Completing the square for He₂H₃⁶⁺ as a trigonal bipyramid

Nuclei 1–3 (charge 1) are at height z = 0, 0.36 from the z axis, at azimuths 0°, 120° and 240°; nucleus 4 (charge 2) is at (0,0,0.48); nucleus 5 (charge 2) is at (0,0,−0.48). They are held fixed. An electron in ℝ³, at distances r₁, …, r₅ from them, has H = −½Δ − 1/r₁ − 1/r₂ − 1/r₃ − 2/r₄ − 2/r₅ in atomic units. We bound its ground energy E from below by an inequality that holds point by point.

Bounds are rounded outwards (lower ones down, upper ones up), and the proved floor on W also leaves a small margin. Gaps, and the percentages of them closed, come from the printed numbers.

For any real vector field F, ‖∇ψ + Fψ‖² ≥ 0 shows that E is at least the infimum of W = V + ½div F − ½|F|², V being H's potential. With unit vectors uᵢ pointing away from the nuclei, div uᵢ = 2/rᵢ. So F = u₁ + u₂ + u₃ + 2u₄ + 2u₅ cancels V exactly, but reaches |F| = 7 far away and proves only E ≥ −24.5.

The point group D₃h makes the sites within {1–3} and {4,5} equivalent. The distances are
site | to 1 | to 2 | to 3 | to 4 | to 5
1 | 0 | 0.624 | 0.624 | 0.6 | 0.6
4 | 0.6 | 0.6 | 0.6 | 0 | 0.96

Keep those cusps but let F = Σ fᵢuᵢ weaken with tᵢ = rᵢ/(rᵢ + 0.5). Then V + ½div F = Σ [(fᵢ − Zᵢ)/rᵢ + ½uᵢ·∇fᵢ], Zᵢ being the charges. Tuning the coefficients, and then searching among round ones nearby, gives
f₁ = 1 − 2t₁ − 1.5t₁² + 0.5t₁(t₂+t₃) + 1.5t₁(t₄+t₅),
f₄ = 2 − 1.5t₄ − 4t₄² + t₄(t₁+t₂+t₃) + 0.5t₄t₅,
and the others by symmetry. Far away every t is 1, so Σ fᵢ = 3×1.5 + 2×0 = 4.5 and W = −10.125. At some nearer points, in floating point, with W from the two rounded columns before it:
point | all tᵢ | all fᵢ | V + ½div F | ½F² | W
centroid | 0.42 0.42 0.42 0.49 0.49 | 0.69 0.69 0.69 1.04 1.04 | −10.344 | 0.000 | −10.344
midway 1–4 | 0.38 0.52 0.52 0.38 0.60 | 0.78 0.55 0.55 1.51 0.63 | −8.829 | 1.029 | −9.858
midway 1–2 | 0.38 0.38 0.52 0.51 0.51 | 0.77 0.77 0.55 1.00 1.00 | −9.512 | 0.774 | −10.286
0.5 beyond 1, seen from the centroid | 0.50 0.68 0.68 0.66 0.66 | 0.96 0.70 0.70 0.71 0.71 | −3.453 | 6.217 | −9.670
0.5 beyond 4, seen from the centroid | 0.68 0.68 0.68 0.50 0.74 | 0.68 0.68 0.68 1.45 0.36 | −3.164 | 6.959 | −10.123
At a nucleus W stays finite, but can depend on the direction of approach: −9.20 ± 0.61 at 1 and −7.59 ± 0.14 at 4. The lowest value that a search finds is −10.350, at the distances 0.85, 0.85, 0.85, 0.29, 1.3 from the nuclei. Points prove nothing between them, so interval arithmetic covers space, up to symmetry, with about 30000 boxes, and proves W ≥ −10.36 in all of them and beyond. Hence E ≥ −10.36.

W is concave in the coefficients, so tuning them is a convex problem. The proved floors below come from unrounded coefficients, tuned with a penalty on their size and a margin far away to spare boxes; the last column is the optimum without those, on sample points and uncertified. If ten million boxes give no proof, the penalty is raised, and the table counts only the last try. Gaps are measured from the top of −10.0069 ≤ E ≤ −10.0053, which 20 Sturmian shells give in 4.3 s.
terms in fᵢ | coefficients | E ≥ | gap/(−E) | boxes | time | optimum
tᵢ | 2 | −14.7 | 47% | 2000 | 1.0 s | −14.6
up to tᵢ² | 4 | −12.6 | 26% | 4000 | 0.6 s | −12.5
up to tᵢ⁴ | 8 | −11.5 | 15% | 400000 | 0.9 s | −11.4
up to tᵢ², tᵢtⱼ | 8 | −10.34 | 3.3% | 60000 | 1.4 s | −10.28
up to tᵢ³, tᵢtⱼ | 10 | −10.062 | 0.57% | 4000000 | 17 s | −10.060
up to tᵢ⁴, tᵢtⱼ, tᵢ²tⱼ, tᵢtⱼ² | 20 | −10.031 | 0.26% | 6000000 | 35 s | −10.029

From the optimum −12.5, two more powers of tᵢ close 44% of the gap, and the products tᵢtⱼ instead close 89%. Leaving out one product and its symmetric partners widens the fourth row's optimal gap by under a fifth for t₁t₂ (0.624 apart), t₁t₄ (0.6 apart) or t₄t₅ (0.96 apart).